Which rows of the Q and G conditions a lower bound can do without

Example 1: TiH₄⁻ (doublet), in 6-31G

TiH₄⁻, tetrahedral at the metal. Its nuclei are fixed at these points, in Å:
Ti 0 0 0
H2 0.999 0.999 −0.999
H3 −0.999 −0.999 −0.999
H4 0.999 −0.999 0.999
H5 −0.999 0.999 0.999
We keep 9 electrons in 26 localized ROHF/6-31G orbitals of the doublet, and freeze 18 core electrons. Filled in Hartree–Fock: 1 = σ(Ti–H2), 2 = σ(Ti–H3), 3 = σ(Ti–H4), 4 = σ(Ti–H5). Half filled: 5 = d(Ti). Empty: 6 = d′(Ti), 7 = dxz(Ti), 8 = dxy(Ti), 9 = dyz(Ti), 10 = s(Ti). Outer (empty, and beyond the valence shells): 11–22 = s, px, py, pz, px′, py′, pz′, dxy, dyz, dz², dxz, dx²−y² on Ti; 23 = s on H2; 24 = s on H3; 25 = s on H4; 26 = s on H5.

H is the Hamiltonian in these orbitals, defined by its integrals rounded to doubles, and E₀ is its lowest doublet energy, in this finite basis and not the continuum. Energies are in millihartree, measured from the Hartree–Fock energy, rounded to −850.58878 hartree. Hartree–Fock means the solution that our iterations reach, which need not be the lowest. Bounds are proved, rounding errors included, and other numbers are only computed. The bounds are rounded outwards, and the windows between them come from the printed numbers, as do percentages. A solve can stop short of its optimum, usually by under 0.1 millihartree, so two solves of the same program can differ slightly.

A lower bound L comes from a semidefinite program that writes H − L as a sum of squares, plus terms that vanish at this electron number and spin. The P, Q and G conditions supply the squares O†O in which O is a sum of terms a_p a_q (P), of terms a†_p a†_q (Q), or of terms a†_p a_q and a constant (G). We take the state with S_z = S. The dual program minimizes the energy over one- and two-electron density matrices that give the vanishing terms a zero mean and no allowed square a negative one. No real state need have these relaxed density matrices. A square's mean is a quadratic form in its coefficients, so each condition says that this form's matrix has no negative eigenvalue. To write it, we normal-order the terms with respect to Hartree–Fock, and count distinct products of spin-orbital operators as orthonormal.

An upper bound comes from a trial state, for which we try two or more choices of orbitals and starting point, suggested by a rough solve of a larger program that also has squares of cubic operators, and keep the most promising. Apart from the bound, we compute the state's second-order perturbation correction, from a random sample of its terms if there are too many to sum.

A selected-CI trial state of about 1 million determinants in natural orbitals gives E₀ ≤ −99.4, and second-order perturbation theory would lower its energy by 0.31. P, Q and G give E₀ ≥ −128.7, so the window between the bounds is 29.3 wide.

Each of P, Q and G splits into blocks by the spin of O, with a row for each of its orthonormal two-operator terms. The table describes an optimal certificate. A block's weight is the sum of its squared coefficients, its rank counts the orthogonal squares that weigh over 1 millihartree, and its slack is the mean of its squares in the trial state.
block | rows | rank | weight | slack
same-spin P | 650 | 410 | 26000 | 3.7
opposite-spin P | 676 | 452 | 34000 | 5.6
same-spin Q | 650 | 1 | 20 | 0.2
opposite-spin Q | 676 | 6 | 680 | 1.4
spin-conserving G | 1352 | 137 | 17000 | 15.8
spin-flip G | 1352 | 113 | 6300 | 2.5

We now remove rows from Q and G, to make the program smaller. We sort the orbitals into classes: d = 5–9 (valence d); f = 1–4 (filled); e = 10–26 (other empty). The rows d†e of G are the terms a†_p a_q with p in d and q in e, the rows d†e† of Q are the terms a†_p a†_q, and ∗ is any orbital. Each round tries several removals, solves each roughly to find its loss, and keeps the one that loses least per row. We then solve that one accurately, so its bound can differ a little from what the loss suggests. Before solving, we find the rows' weight in the present certificate, and their deletion cost: the mean that the squares would have at the relaxed density matrices, where they now vanish, if we just deleted those terms.

A round's candidates are all such sets of rows, each within one block, that hold over 3.5% of the rows left in Q and G, counting as one any that would remove the same pairs of orbitals from the same block. With P, Q and G alone, we pass over any candidate that has 30% or more of the weight that Q and G began with. If we have more than eight to choose from, we try the four with the lowest value of (deletion cost + 0.01 × weight + 0.3)/rows^1.5, and four others at random. We leave out of the tables any whose solve doesn't converge. We stop after 11 rounds, or sooner if our losses reach half the window of P, Q and G, or if a round has fewer than four removals to compare.

Round 1, with 4030 rows of Q and G. We try 8 of the 32 candidates.
removal | rows | weight | deletion cost
(a) d†e† from same-spin Q | 170 | 0.0 | 0.02
(b) d†∗† from same-spin Q | 230 | 19 | 0.03
(c) e†e† from same-spin Q | 272 | 0.0 | 0.00
(d) e†∗† from same-spin Q | 578 | 1.1 | 0.04
(e) ∗†∗† from same-spin Q | 650 | 20 | 0.00
(f) e†e from spin-conserving G | 578 | 3400 | 14.9
(g) ∗†d from spin-conserving G | 260 | 1800 | 35.6
(h) ∗†f from spin-flip G | 208 | 160 | 18.5
Losses (here and below, from the unrounded bounds), smallest first: (c) 0.00, (a) 0.01, (b) 0.03, (d) 0.03, (e) 0.03, (h) 2.4, (f) 85.9, (g) 342.
We remove (c), which leaves E₀ ≥ −128.7, a window of 29.3.

Round 2, with 3758 rows of Q and G. We try 8 of the 37 candidates.
removal | rows | weight | deletion cost
(a) d†e† from same-spin Q | 170 | 0.0 | 0.02
(b) d†∗† from same-spin Q | 230 | 18 | 0.03
(c) f†∗† from same-spin Q | 188 | 19 | 0.02
(d) e†∗† from same-spin Q | 306 | 1.0 | 0.04
(e) ∗†∗† from same-spin Q | 378 | 20 | 0.00
(f) d†∗† from opposite-spin Q | 235 | 20 | 5.8
(g) d†e from spin-conserving G | 170 | 2400 | 7.6
(h) d†e from spin-flip G | 170 | 570 | 1.0
Losses, smallest first: (a) 0.02, (d) 0.03, (b) 0.03, (c) 0.04, (e) 0.04, (h) 0.79, (f) 4.4, (g) 39.9.
We remove (d), which leaves E₀ ≥ −128.7, a window of 29.3.

Round 3, with 3452 rows of Q and G. We try 8 of the 31 candidates.
removal | rows | weight | deletion cost
(a) f†e† from opposite-spin Q | 136 | 26 | 0.88
(b) e†∗† from opposite-spin Q | 595 | 35 | 10.9
(c) ∗†∗† from opposite-spin Q | 676 | 690 | 0.00
(d) e†e from spin-conserving G | 578 | 3500 | 15.0
(e) ∗†d from spin-conserving G | 260 | 1800 | 35.9
(f) e†d from spin-flip G | 170 | 37 | 1.1
(g) e†e from spin-flip G | 578 | 1400 | 1.6
(h) ∗†d from spin-flip G | 260 | 450 | 4.6
Losses, smallest first: (f) 0.55, (g) 0.68, (a) 1.3, (h) 2.7, (b) 4.6, (c) 4.7, (d) 85.9, (e) 346.
We remove (g), which leaves E₀ ≥ −129.4, a window of 30.0.

Round 4, with 2874 rows of Q and G. We try 8 of the 30 candidates.
removal | rows | weight | deletion cost
(a) f†e† from opposite-spin Q | 136 | 26 | 0.91
(b) e†∗† from opposite-spin Q | 595 | 36 | 11.0
(c) ∗†∗† from opposite-spin Q | 676 | 690 | 0.00
(d) e†f from spin-conserving G | 136 | 34 | 32.4
(e) e†∗ from spin-conserving G | 884 | 4100 | 55.8
(f) ∗†f from spin-conserving G | 208 | 820 | 81.8
(g) e†d from spin-flip G | 170 | 18 | 0.46
(h) e†∗ from spin-flip G | 306 | 28 | 9.9
Losses, smallest first: (g) 0.56, (a) 1.3, (h) 1.8, (b) 4.7, (c) 4.8, (d) 42.5, (e) 221, (f) 377.
We remove (g), which leaves E₀ ≥ −129.9, a window of 30.5.

Round 5, with 2704 rows of Q and G. We try 8 of the 27 candidates.
removal | rows | weight | deletion cost
(a) d†∗† from opposite-spin Q | 235 | 20 | 5.7
(b) f†e† from opposite-spin Q | 136 | 26 | 0.91
(c) e†e† from opposite-spin Q | 289 | 6.0 | 6.0
(d) e†∗† from opposite-spin Q | 595 | 35 | 10.7
(e) ∗†∗† from opposite-spin Q | 676 | 660 | 0.00
(f) e†e from spin-conserving G | 578 | 4100 | 16.0
(g) ∗†d from spin-conserving G | 260 | 1900 | 39.2
(h) f†∗ from spin-flip G | 208 | 3400 | 12.0
Losses, smallest first: (b) 1.3, (h) 2.2, (c) 4.1, (a) 4.3, (e) 4.6, (d) 4.6, (f) 107, (g) 353.
We remove (e), which leaves E₀ ≥ −134.5, a window of 35.1.

Round 6, with 2028 rows of Q and G. We try 8 of the 22 candidates.
removal | rows | weight | deletion cost
(a) ∗†∗† from same-spin Q | 72 | 4.2 | 0.00
(b) d†∗ from spin-conserving G | 260 | 3700 | 48.1
(c) e†d from spin-conserving G | 170 | 190 | 13.0
(d) e†e from spin-conserving G | 578 | 6600 | 20.9
(e) d†e from spin-flip G | 170 | 180 | 0.30
(f) d†∗ from spin-flip G | 260 | 190 | 4.6
(g) ∗†f from spin-flip G | 208 | 35 | 13.1
(h) ∗†∗ from spin-flip G | 604 | 2900 | 0.00
Losses, smallest first: (a) 0.00, (e) 0.35, (f) 3.2, (g) 3.5, (h) 4.5, (c) 22.6, (d) 126, (b) 289.
We remove (a), which leaves E₀ ≥ −134.5, a window of 35.1.

Round 7, with 1956 rows of Q and G. We try 8 of the 21 candidates.
removal | rows | weight | deletion cost
(a) d†∗ from spin-conserving G | 260 | 3700 | 48.2
(b) e†∗ from spin-conserving G | 884 | 6800 | 62.9
(c) ∗†d from spin-conserving G | 260 | 2000 | 45.3
(d) d†e from spin-flip G | 170 | 180 | 0.30
(e) d†∗ from spin-flip G | 260 | 200 | 4.6
(f) ∗†f from spin-flip G | 208 | 35 | 13.2
(g) ∗†e from spin-flip G | 306 | 2300 | 6.9
(h) ∗†∗ from spin-flip G | 604 | 2900 | 0.00
Losses, smallest first: (d) 0.36, (g) 3.0, (e) 3.2, (f) 3.6, (h) 4.6, (b) 266, (a) 302, (c) 449.
We remove (d), which leaves E₀ ≥ −134.9, a window of 35.5.

Round 8, with 1786 rows of Q and G. We try 8 of the 19 candidates.
removal | rows | weight | deletion cost
(a) d†∗ from spin-conserving G | 260 | 3700 | 48.6
(b) e†d from spin-conserving G | 170 | 180 | 13.0
(c) e†e from spin-conserving G | 578 | 6600 | 21.1
(d) e†∗ from spin-conserving G | 884 | 6900 | 63.3
(e) ∗†f from spin-conserving G | 208 | 1100 | 96.5
(f) e†f from spin-flip G | 136 | 7.4 | 7.0
(g) ∗†f from spin-flip G | 208 | 29 | 12.2
(h) ∗†∗ from spin-flip G | 434 | 2400 | 0.00
Losses, smallest first: (f) 2.5, (g) 3.5, (h) 4.2, (b) 22.8, (c) 136, (d) 274, (a) 308, (e) 892.
We remove (h), which leaves E₀ ≥ −139.1, a window of 39.7.

Round 9, with 1352 rows of Q and G. There are 13 candidates.
removal | rows | weight | deletion cost
(a) d†d from spin-conserving G | 50 | 680 | 23.8
(b) d†e from spin-conserving G | 170 | 3300 | 11.3
(c) d†∗ from spin-conserving G | 260 | 4000 | 53.7
(d) e†d from spin-conserving G | 170 | 190 | 15.4
(e) e†f from spin-conserving G | 136 | 42 | 40.0
(f) ∗†d from spin-conserving G | 260 | 2100 | 54.8
(g) ∗†f from spin-conserving G | 208 | 1200 | 103
Losses, smallest first: (d) 22.7, (b) 52.3, (e) 57.4, (a) 93.4, (c) 401, (f) 606, (g) 1860.
We remove (d), which leaves E₀ ≥ −161.8, a window of 62.4.

In all, removing 71% of the rows of Q and G has taken the window from 29.3 to 62.4.

Example 2: FeH₃ with its Fe–H2, Fe–H3 and Fe–H4 bonds stretched to 2.70 Å (sextet), in 6-31G

The definitions and methods carry over from above, with every symbol now referring to this example.

FeH₃, trigonal planar at the metal, with its Fe–H2, Fe–H3 and Fe–H4 bonds stretched from 1.60 to 2.70 Å. Its nuclei are fixed at these points, in Å:
Fe 0 0 0
H2 0 0 2.7
H3 2.338 0 −1.35
H4 −2.338 0 −1.35
We keep 11 electrons in 24 localized ROHF/6-31G orbitals of the sextet, and freeze 18 core electrons. Filled in Hartree–Fock: 1 = dyz(Fe), 2 = σ(Fe–H2), 3 = σ(H3–Fe–H4). Half filled: 4 = d(Fe), 5 = dxy(Fe), 6 = dxz(Fe), 7 = d′(Fe), 8 = s(H3) − s(H4). Empty: 9 = s(Fe) − s(H2) − s(H3) − s(H4). Outer (empty, and beyond the valence shells): 10–21 = s, px, py, pz, px′, py′, pz′, dxy, dyz, dz², dxz, dx²−y² on Fe; 22 = s on H2; 23 = s on H3; 24 = s on H4.

H is the Hamiltonian in these orbitals, defined by its integrals rounded to doubles, and E₀ is its lowest sextet energy, in this finite basis and not the continuum. Energies are in millihartree, measured from the Hartree–Fock energy, rounded to −1263.68473 hartree.

A selected-CI trial state of about 1 million determinants in natural orbitals gives E₀ ≤ −188.7, and second-order perturbation theory would lower its energy by 0.25. P, Q and G give E₀ ≥ −245.0, so the window between the bounds is 56.3 wide.

The table describes an optimal certificate.
block | rows | rank | weight | slack
same-spin P | 552 | 313 | 26000 | 5.1
opposite-spin P | 576 | 347 | 33000 | 12.0
same-spin Q | 552 | 13 | 130 | 0.2
opposite-spin Q | 576 | 21 | 1300 | 4.3
spin-conserving G | 1152 | 135 | 17000 | 28.7
spin-flip G | 1152 | 150 | 8500 | 6.0

We now remove rows from Q and G, to make the program smaller. We sort the orbitals into classes: d = 1, 4–7 (valence d); f = 2, 3 (other filled); h = 8 (other half filled); e = 9–24 (empty).

Round 1, with 3432 rows of Q and G. We try 8 of the 26 candidates.
removal | rows | weight | deletion cost
(a) d†e† from same-spin Q | 160 | 12 | 0.12
(b) d†∗† from same-spin Q | 210 | 130 | 0.32
(c) e†e† from same-spin Q | 240 | 0.3 | 0.31
(d) e†∗† from same-spin Q | 496 | 13 | 0.42
(e) ∗†∗† from same-spin Q | 552 | 130 | 0.00
(f) ∗†d from spin-conserving G | 240 | 1400 | 97.0
(g) d†e from spin-flip G | 160 | 4100 | 2.9
(h) e†d from spin-flip G | 160 | 15 | 2.7
Losses (here and below, from the unrounded bounds), smallest first: (a) 0.11, (c) 0.24, (d) 0.37, (b) 0.48, (e) 0.48, (h) 1.4, (g) 3.6, (f) 497.
We remove (a), which leaves E₀ ≥ −245.1, a window of 56.4.

Round 2, with 3272 rows of Q and G. We try 8 of the 24 candidates.
removal | rows | weight | deletion cost
(a) e†e† from same-spin Q | 240 | 0.3 | 0.29
(b) e†∗† from same-spin Q | 336 | 0.4 | 0.30
(c) ∗†∗† from same-spin Q | 392 | 84 | 0.00
(d) d†e† from opposite-spin Q | 160 | 2.2 | 0.43
(e) e†e from spin-conserving G | 512 | 4100 | 58.5
(f) e†∗ from spin-conserving G | 768 | 4300 | 146
(g) e†d from spin-flip G | 160 | 14 | 2.7
(h) ∗†e from spin-flip G | 768 | 7700 | 8.4
Losses, smallest first: (a) 0.24, (b) 0.25, (c) 0.36, (d) 0.70, (g) 1.4, (h) 7.2, (e) 744, (f) 1660.
We remove (b), which leaves E₀ ≥ −245.4, a window of 56.7.

Round 3, with 2936 rows of Q and G. We try 8 of the 21 candidates.
removal | rows | weight | deletion cost
(a) d†e† from opposite-spin Q | 160 | 2.2 | 0.44
(b) ∗†∗† from opposite-spin Q | 576 | 1300 | 0.00
(c) e†d from spin-conserving G | 160 | 130 | 63.4
(d) ∗†d from spin-conserving G | 240 | 1400 | 96.7
(e) e†d from spin-flip G | 160 | 14 | 2.6
(f) e†e from spin-flip G | 512 | 2400 | 2.9
(g) e†∗ from spin-flip G | 768 | 2400 | 7.0
(h) ∗†d from spin-flip G | 240 | 270 | 5.1
Losses, smallest first: (a) 0.71, (e) 1.4, (f) 3.6, (g) 6.4, (h) 7.9, (b) 32.7, (c) 470, (d) 513.
We remove (a), which leaves E₀ ≥ −246.1, a window of 57.4.

Round 4, with 2776 rows of Q and G. We try 8 of the 19 candidates.
removal | rows | weight | deletion cost
(a) e†∗† from opposite-spin Q | 352 | 120 | 30.5
(b) ∗†∗† from opposite-spin Q | 416 | 1300 | 0.00
(c) e†d from spin-conserving G | 160 | 130 | 63.0
(d) e†e from spin-conserving G | 512 | 4200 | 58.6
(e) e†∗ from spin-conserving G | 768 | 4400 | 147
(f) e†d from spin-flip G | 160 | 15 | 2.7
(g) e†∗ from spin-flip G | 768 | 2400 | 7.2
(h) ∗†d from spin-flip G | 240 | 280 | 5.2
Losses, smallest first: (f) 1.5, (g) 6.4, (h) 8.6, (a) 12.0, (b) 32.0, (c) 470, (d) 746, (e) 1670.
We remove (g), which leaves E₀ ≥ −252.5, a window of 63.8.

Round 5, with 2008 rows of Q and G. We try 8 of the 20 candidates.
removal | rows | weight | deletion cost
(a) e†e† from opposite-spin Q | 256 | 18 | 11.6
(b) e†∗† from opposite-spin Q | 352 | 120 | 30.7
(c) ∗†∗† from opposite-spin Q | 416 | 1200 | 0.00
(d) f†∗ from spin-conserving G | 96 | 3100 | 170
(e) ∗†f from spin-conserving G | 96 | 490 | 174
(f) ∗†d from spin-flip G | 80 | 240 | 3.6
(g) ∗†e from spin-flip G | 256 | 1100 | 1.3
(h) ∗†∗ from spin-flip G | 384 | 1600 | 0.00
Losses, smallest first: (g) 2.1, (f) 6.4, (h) 7.3, (a) 8.2, (b) 11.9, (c) 31.1, (e) 139, (d) 239.
We remove (g), which leaves E₀ ≥ −254.6, a window of 65.9.

Round 6, with 1752 rows of Q and G. We try 8 of the 20 candidates.
removal | rows | weight | deletion cost
(a) e†e† from opposite-spin Q | 256 | 16 | 10.1
(b) e†∗† from opposite-spin Q | 352 | 110 | 28.5
(c) ∗†∗† from opposite-spin Q | 416 | 1100 | 0.00
(d) f†e from spin-conserving G | 64 | 2600 | 32.7
(e) e†∗ from spin-conserving G | 768 | 6400 | 161
(f) ∗†f from spin-conserving G | 96 | 510 | 176
(g) ∗†d from spin-flip G | 80 | 190 | 0.42
(h) ∗†∗ from spin-flip G | 128 | 370 | 0.00
Losses, smallest first: (g) 4.9, (h) 5.3, (a) 7.6, (b) 11.5, (c) 30.5, (d) 113, (f) 164, (e) 1930.
We remove (a), which leaves E₀ ≥ −262.2, a window of 73.5.

Round 7, with 1496 rows of Q and G. We try 8 of the 21 candidates.
removal | rows | weight | deletion cost
(a) ∗†∗† from same-spin Q | 56 | 63 | 0.00
(b) f†e† from opposite-spin Q | 64 | 18 | 2.8
(c) f†∗† from opposite-spin Q | 92 | 160 | 4.0
(d) ∗†∗† from opposite-spin Q | 160 | 860 | 0.00
(e) e†d from spin-conserving G | 160 | 140 | 65.1
(f) e†e from spin-conserving G | 512 | 7400 | 70.6
(g) e†∗ from spin-conserving G | 768 | 7600 | 180
(h) ∗†∗ from spin-flip G | 128 | 400 | 0.00
Losses, smallest first: (a) 0.23, (b) 2.8, (c) 5.1, (h) 6.1, (d) 22.9, (e) 475, (f) 980, (g) 1960.
We remove (a), which leaves E₀ ≥ −262.4, a window of 73.7.

Round 8, with 1440 rows of Q and G. We try 8 of the 20 candidates.
removal | rows | weight | deletion cost
(a) f†e† from opposite-spin Q | 64 | 19 | 2.7
(b) f†∗† from opposite-spin Q | 92 | 160 | 4.0
(c) e†∗† from opposite-spin Q | 96 | 33 | 6.2
(d) ∗†∗† from opposite-spin Q | 160 | 860 | 0.00
(e) e†f from spin-conserving G | 64 | 59 | 34.7
(f) ∗†f from spin-conserving G | 96 | 640 | 200
(g) d†∗ from spin-flip G | 80 | 380 | 3.1
(h) ∗†∗ from spin-flip G | 128 | 400 | 0.00
Losses, smallest first: (a) 2.8, (c) 3.9, (b) 5.3, (g) 5.9, (h) 6.0, (d) 23.1, (e) 55.3, (f) 195.
We remove (c), which leaves E₀ ≥ −266.3, a window of 77.6.

Round 9, with 1344 rows of Q and G. We try 8 of the 21 candidates.
removal | rows | weight | deletion cost
(a) f†e from spin-conserving G | 64 | 2200 | 41.9
(b) h†∗ from spin-conserving G | 48 | 1300 | 58.9
(c) e†f from spin-conserving G | 64 | 56 | 32.3
(d) e†∗ from spin-conserving G | 768 | 8000 | 165
(e) ∗†f from spin-conserving G | 96 | 690 | 201
(f) d†∗ from spin-flip G | 80 | 350 | 2.2
(g) ∗†d from spin-flip G | 80 | 190 | 1.9
(h) ∗†∗ from spin-flip G | 128 | 370 | 0.00
Losses, smallest first: (g) 5.7, (f) 5.8, (h) 5.9, (c) 89.7, (b) 220, (a) 225, (e) 380, (d) 2030.
We remove (h), which leaves E₀ ≥ −272.2, a window of 83.5.

Round 10, with 1216 rows of Q and G. We try 8 of the 17 candidates.
removal | rows | weight | deletion cost
(a) d†∗† from opposite-spin Q | 55 | 810 | 0.07
(b) ∗†∗† from opposite-spin Q | 64 | 860 | 0.00
(c) d†d from spin-conserving G | 50 | 1400 | 38.4
(d) e†d from spin-conserving G | 160 | 140 | 64.4
(e) e†e from spin-conserving G | 512 | 7800 | 60.2
(f) e†∗ from spin-conserving G | 768 | 8000 | 167
(g) ∗†d from spin-conserving G | 240 | 1600 | 103
(h) ∗†h from spin-conserving G | 48 | 480 | 58.2
Losses, smallest first: (a) 20.2, (b) 21.7, (h) 171, (c) 278, (d) 475, (g) 704, (e) 972, (f) 2030.
We remove (b), which leaves E₀ ≥ −293.9, a window of 105.2.

In all, removing 66% of the rows of Q and G has taken the window from 56.3 to 105.2.